Squares of differential operators for a quartic dispersion

(a) On the line, with p = −i d/dx, let H = p⁴ + 4px²p + (1/2)p² + 2x⁴. Enclose E₀, the infimum of ⟨H⟩.
(b) As in (a), with H = p⁴ + 4px²p + p² + 2x⁴.
(c) As in (a), with H = p⁴ + 4px²p + 4p² + 2x⁴.

Bounds are rounded outwards (lower ones down, upper ones up). Gaps and percentages come from the rounded numbers as printed.

(a) H is real, so take ψ real. Products are reduced by parts: ∫fψψ′ = −½∫f′ψ², ∫fψ′ψ″ = −½∫f′ψ′² and ∫fψψ″ = ∫(½f″ψ² − fψ′²).

The squares
  ‖ψ″ − (7/5)x²ψ + (6/5)ψ‖² = ⟨p⁴ + (14/5)px²p − (12/5)p² + (49/25)x⁴ − (84/25)x² − 34/25⟩
  (1/25)‖x²ψ − (1/2)ψ‖² = ⟨(1/25)x⁴ − (1/25)x² + 1/100⟩
  (6/5)‖xψ′‖² = ⟨(6/5)px²p⟩
  (29/10)‖ψ′ + (31/29)xψ‖² = ⟨(29/10)p² + (961/290)x² − 31/10⟩
  (5/58)‖xψ‖² = ⟨(5/58)x²⟩
add up to ⟨H − 89/20⟩, so E₀ ≥ 89/20 = 4.45.

Mixing xψ′ into the squares does better:
  ‖ψ″ + (7/5)x²ψ + (13/5)xψ′ + (6/5)ψ‖² = ⟨p⁴ + (99/25)px²p − 5p² + (49/25)x⁴ − (189/25)x² + 28/25⟩
  (1/25)‖x²ψ − xψ′ − 2ψ‖² = ⟨(1/25)px²p + (1/25)x⁴ − (1/25)x² + 2/25⟩
  (11/2)‖ψ′ + (64/55)xψ‖² = ⟨(11/2)p² + (2048/275)x² − 32/5⟩
  (42/275)‖xψ‖² = ⟨(42/275)x²⟩
These add up to ⟨H − 26/5⟩, so E₀ ≥ 26/5 = 5.2.

The state e^(−5x²/8) has ⟨p⁴⟩ = 75/64, ⟨px²p⟩ = 3/4, ⟨p²⟩ = 5/8 and ⟨x⁴⟩ = 12/25, so E₀ ≤ 75/64 + 3 + 5/16 + 24/25 = 8711/1600 < 5.445.

So 5.200 ≤ E₀ ≤ 5.445, a gap of 7.2% of the height above the least value of H's Weyl symbol (3.40). Numerically (uncertified) E₀ ≈ 5.3975. On the same scale the lower bounds 4.450 and 5.200 miss it by 28% and 5.8%, and the upper by 1.4%.

(b) The squares
  ‖ψ″ − (11/8)x²ψ + (5/4)ψ‖² = ⟨p⁴ + (11/4)px²p − (5/2)p² + (121/64)x⁴ − (55/16)x² − 19/16⟩
  (7/64)‖x²ψ − (2/7)ψ‖² = ⟨(7/64)x⁴ − (1/16)x² + 1/112⟩
  (5/4)‖xψ′‖² = ⟨(5/4)px²p⟩
  (7/2)‖ψ′ + xψ‖² = ⟨(7/2)p² + (7/2)x² − 7/2⟩
add up to ⟨H − 131/28⟩, so E₀ ≥ 131/28 > 4.678.

Mixing xψ′ into the squares does better:
  ‖ψ″ + (7/5)x²ψ + (13/5)xψ′ + (5/4)ψ‖² = ⟨p⁴ + (99/25)px²p − (51/10)p² + (49/25)x⁴ − (371/50)x² + 89/80⟩
  (1/25)‖x²ψ + (1/4)xψ′ − (5/4)ψ‖² = ⟨(1/400)px²p + (1/25)x⁴ − (13/100)x² + 3/40⟩
  (3/80)‖xψ′ + (1/3)ψ‖² = ⟨(3/80)px²p − 1/120⟩
  (61/10)‖ψ′ + (135/122)xψ‖² = ⟨(61/10)p² + (3645/488)x² − 27/4⟩
  (197/2440)‖xψ‖² = ⟨(197/2440)x²⟩
These add up to ⟨H − 1337/240⟩, so E₀ ≥ 1337/240 > 5.570.

The state e^(−3x²/5) has ⟨p⁴⟩ = 27/25, ⟨px²p⟩ = 3/4, ⟨p²⟩ = 3/5 and ⟨x⁴⟩ = 25/48, so E₀ ≤ 27/25 + 3 + 3/5 + 25/24 = 3433/600 < 5.722.

So 5.570 ≤ E₀ ≤ 5.722, a gap of 4.1% of the height above the least value of H's Weyl symbol (3.68). Numerically (uncertified) E₀ ≈ 5.6812. On the same scale the lower bounds 4.678 and 5.570 miss it by 27% and 3.0%, and the upper by 1.1%.

(c) The squares
  ‖ψ″ − (7/5)x²ψ + (13/10)ψ‖² = ⟨p⁴ + (14/5)px²p − (13/5)p² + (49/25)x⁴ − (91/25)x² − 111/100⟩
  (1/25)‖x²ψ − 2ψ‖² = ⟨(1/25)x⁴ − (4/25)x² + 4/25⟩
  (6/5)‖xψ′‖² = ⟨(6/5)px²p⟩
  (33/5)‖ψ′ + (25/33)xψ‖² = ⟨(33/5)p² + (125/33)x² − 5⟩
  (2/165)‖xψ‖² = ⟨(2/165)x²⟩
add up to ⟨H − 119/20⟩, so E₀ ≥ 119/20 = 5.95.

Mixing xψ′ into the squares does better:
  ‖ψ″ + (7/5)x²ψ + (13/5)xψ′ + (43/40)ψ‖² = ⟨p⁴ + (99/25)px²p − (19/4)p² + (49/25)x⁴ − (791/100)x² + 1857/1600⟩
  (1/25)‖x²ψ + (7/8)xψ′ − (3/4)ψ‖² = ⟨(49/1600)px²p + (1/25)x⁴ − (33/200)x² + 39/800⟩
  (3/320)‖xψ′ + (2/3)ψ‖² = ⟨(3/320)px²p − 1/480⟩
  (35/4)‖ψ′ + (24/25)xψ‖² = ⟨(35/4)p² + (1008/125)x² − 42/5⟩
  (11/1000)‖xψ‖² = ⟨(11/1000)x²⟩
These add up to ⟨H − 1381/192⟩, so E₀ ≥ 1381/192 > 7.192.

The state e^(−x²/2) has ⟨p⁴⟩ = 3/4, ⟨px²p⟩ = 3/4, ⟨p²⟩ = 1/2 and ⟨x⁴⟩ = 3/4, so E₀ ≤ 3/4 + 3 + 2 + 3/2 = 29/4 = 7.25.

So 7.192 ≤ E₀ ≤ 7.250, a gap of 1.1% of the height above the least value of H's Weyl symbol (5.23). Numerically (uncertified) E₀ ≈ 7.2303. On the same scale the lower bounds 5.950 and 7.192 miss it by 24% and 0.73%, and the upper by 0.38%.